Cutting a benzenoid C₃₀H₁₆ hydrocarbon of eight rings into fragments: lower bounds in the Hubbard model

The molecule is C₃₀H₁₆, with the SMILES c1cc2ccc3cc4cc5ccc6cccc7ccc(c4c4ccc(c1)c2c34)c5c67. Its 30 carbons, numbered in that order, have one π orbital each, and the 37 bonds are 1–2–…–26, 27–28, 29–30, 1–26, 3–27, 6–28, 8–21, 10–29, 13–30, 17–30, 20–29, 22–28 and 25–27. The Hamiltonian is H = −t Σ hᵢⱼ + U Σ nᵢ↑nᵢ↓, where hᵢⱼ = Σσ (c†ᵢσ cⱼσ + h.c.) hops along a bond. Here t = 1 and U = 4, so energies are in units of t.

We bound E₀, the lowest energy of this finite lattice model with 30 π electrons, using interacting pieces of at most six atoms.

Bounds are rounded outwards (lower ones down, upper ones up), unless marked “about”. Gaps and percentages come from the printed numbers.

From above, the best determinant found, which breaks spin symmetry with |n↑ − n↓| up to 0.78, gives −16.950 and a matrix-product state of bond dimension 300 gives E₀ ≤ −20.360, with a hopping energy of −34.9. For a lower bound, put xᵢ = nᵢ − 1 and qᵢ = xᵢ²/2. Since Σxᵢ = 0, the on-site terms equal 4Σqᵢ. If H is cut into pieces, E₀ is at least the sum of their lowest eigenvalues, each taken over all electron numbers N and spins S (Anderson's bound).

Start with the hexagons. Each term is shared equally among those of the eight pieces that contain it. Like pieces share a row.

piece | how many | N, S | energy ≥
−(h₁₂ + h₁,₂₆ + h₂₃ + h₂₅,₂₆) − (1/2)(h₃,₂₇ + h₂₅,₂₇) + 4(q₁ + q₂ + q₂₆) + 2(q₃ + q₂₅) + (4/3)q₂₇ | 2 | 6, 0 | −3.41380
−(h₃₄ + h₄₅ + h₅₆) − (1/2)(h₃,₂₇ + h₆,₂₈ + h₂₇,₂₈) + 2(q₃ + q₆) + 4(q₄ + q₅) + (4/3)(q₂₇ + q₂₈) | 4 | 6, 0 | −3.23921
−(h₆₇ + h₇₈ + h₂₁,₂₂) − (1/2)(h₆,₂₈ + h₈,₂₁ + h₂₂,₂₈) + 2(q₆ + q₈ + q₂₁ + q₂₂) + 4q₇ + (4/3)q₂₈ | 2 | 6, 0 | −3.50271

So E₀ ≥ −2×3.41380 − 4×3.23921 − 2×3.50271 = −26.78986. The pieces' ground states disagree: ⟨h₆,₂₈⟩ is 0.86 in {3, 4, 5, 6, 27, 28} but 1.25 in {6, 7, 8, 21, 22, 28} (the symmetry-averaged trial state has 0.86), and ⟨q₂₀⟩ is 0.138 in {17, 18, 19, 20, 29, 30} but 0.160 in {8, 9, 10, 20, 21, 29} (the trial state has 0.134). Moving a little of a term to the piece where it contributes the higher energy raises the sum.

The next table tunes the shares, then adds a free-electron piece that spans the whole graph (its minimum is −Σ|one-electron levels|), and then lets overlapping pieces trade terms Sᵢ·Sⱼ, xᵢxⱼ and longer hops that cancel in the sum.

pieces | how many | atoms in each | equal | tuned | free piece | trades | gap/hopping energy | seconds
bonds | 37 | 2 | −49.97 | −49.85 | −36.19 | −36.19 | 45% | 2.1
stars (an atom and its neighbours) | 30 | 3–4 | −29.14 | −25.20 | −25.20 | −24.98 | 13% | 5.1
connected triples | 58 | 3 | −32.97 | −30.17 | −28.96 | −28.93 | 25% | 18
hexagons | 8 | 6 | −26.79 | −26.60 | −26.19 | −26.07 | 16% | 9.8
connected sets of four | 106 | 4 | −32.63 | −24.77 | −24.77 | −23.94 | 10% | 120
bonds with all their neighbours | 37 | 4–6 | −28.46 | −23.96 | −23.96 | −22.93 | 7.4% | 100

For the bonds with all their neighbours, the three steps remove 56%, 0% and 13% of the equal shares' gap. The stars end above the hexagons, although the latter have up to six atoms. Without the free piece, the tuned bonds do worse than simply dropping U, which gives about −42.75.

Here is a whole certificate on the stars, with the shares from the column “tuned” rounded. Copies are images under the twofold symmetry of H. A piece's slack is its mean in the symmetry-averaged trial state less its bound.

piece | copies | N, S | energy ≥ | slack
−0.4h₁₂ − 0.3h₂₃ + 0.3q₁ + 2.5q₂ − 0.1q₃ | 2 | 2, 0 or 4, 0 | −0.535 | 0.117
−0.6(h₁₂ + h₁,₂₆) + 3.4q₁ + 0.7(q₂ + q₂₆) | 2 | 3, 1/2 | −0.876 | 0.140
−0.4h₁,₂₆ − 0.3h₂₅,₂₆ + 0.3q₁ − 0.1q₂₅ + 2.5q₂₆ | 2 | 2, 0 or 4, 0 | −0.535 | 0.114
−0.7h₂₃ − 0.6h₃₄ − 0.5h₃,₂₇ + 0.8q₂ + 4.2q₃ + 0.2q₄ − 0.1q₂₇ | 2 | 3, 1/2 or 5, 1/2 | −1.191 | 0.233
−0.4h₃₄ − 0.5h₄₅ − 0.1q₃ + 3.1q₄ + 0.8q₅ | 2 | 3, 1/2 | −0.629 | 0.108
−0.5(h₃,₂₇ + h₂₅,₂₇ + h₂₇,₂₈) + 4q₂₇ + 0.2q₂₈ | 2 | tie, 3 to 5 electrons | −0.977 | 0.211
−0.5h₄₅ − 0.4h₅₆ + 0.7q₄ + 3.1q₅ − 0.1q₆ | 2 | 3, 1/2 | −0.640 | 0.110
−0.6(h₅₆ + h₆,₂₈) − 0.9h₆₇ + 0.1q₅ + 4.1q₆ + 1.7q₇ − 0.1q₂₈ | 2 | 3, 1/2 or 5, 1/2 | −1.440 | 0.248
−0.1(h₆₇ + h₇₈) + q₇ | 2 | tie, 2 to 4 electrons | −0.128 | 0.042
−0.4h₆,₂₈ − 0.5(h₂₂,₂₈ + h₂₇,₂₈) + 0.2q₂₇ + 4q₂₈ | 2 | tie, 3 to 5 electrons | −0.883 | 0.208
−0.9(h₇₈ + h₈₉) − 0.6h₈,₂₁ + 1.3(q₇ + q₉) + 4q₈ − 0.1q₂₁ | 1 | 4, 1 | −1.684 | 0.325
−0.4h₈,₂₁ − 0.5(h₂₀,₂₁ + h₂₁,₂₂) + 3.9q₂₁ | 1 | tie, 2 to 6 electrons | −0.920 | 0.228
−0.7h₁₆,₁₇ − 0.6h₁₇,₁₈ − 0.5h₁₇,₃₀ + 0.8q₁₆ + 4.2q₁₇ + 0.2q₁₈ − 0.1q₃₀ | 2 | 3, 1/2 or 5, 1/2 | −1.191 | 0.234
−0.4h₁₇,₁₈ − 0.5h₁₈,₁₉ − 0.1q₁₇ + 3q₁₈ + 0.7q₁₉ | 2 | 3, 1/2 | −0.651 | 0.114
−0.5h₁₈,₁₉ − 0.4h₁₉,₂₀ + 0.8q₁₈ + 2.9q₁₉ − 0.1q₂₀ | 2 | 3, 1/2 | −0.652 | 0.108
−0.6h₁₉,₂₀ − 0.5(h₂₀,₂₁ + h₂₀,₂₉) + 0.4q₁₉ + 4.1q₂₀ + 0.1q₂₁ − 0.1q₂₉ | 2 | 3, 1/2 or 5, 1/2 | −1.053 | 0.239

So E₀ ≥ −2×0.535 − 2×0.876 − 2×0.535 − 2×1.191 − 2×0.629 − 2×0.977 − 2×0.640 − 2×1.440 − 2×0.128 − 2×0.883 − 1.684 − 0.920 − 2×1.191 − 2×0.651 − 2×0.652 − 2×1.053 = −25.366. The slacks of all copies add up to 5.005, which is this certificate's gap up to rounding, and 10% of that lies in the piece on {5, 6, 7, 28} and its image. The best entry in the table of all the cuts gives −22.93 ≤ E₀ ≤ −20.360.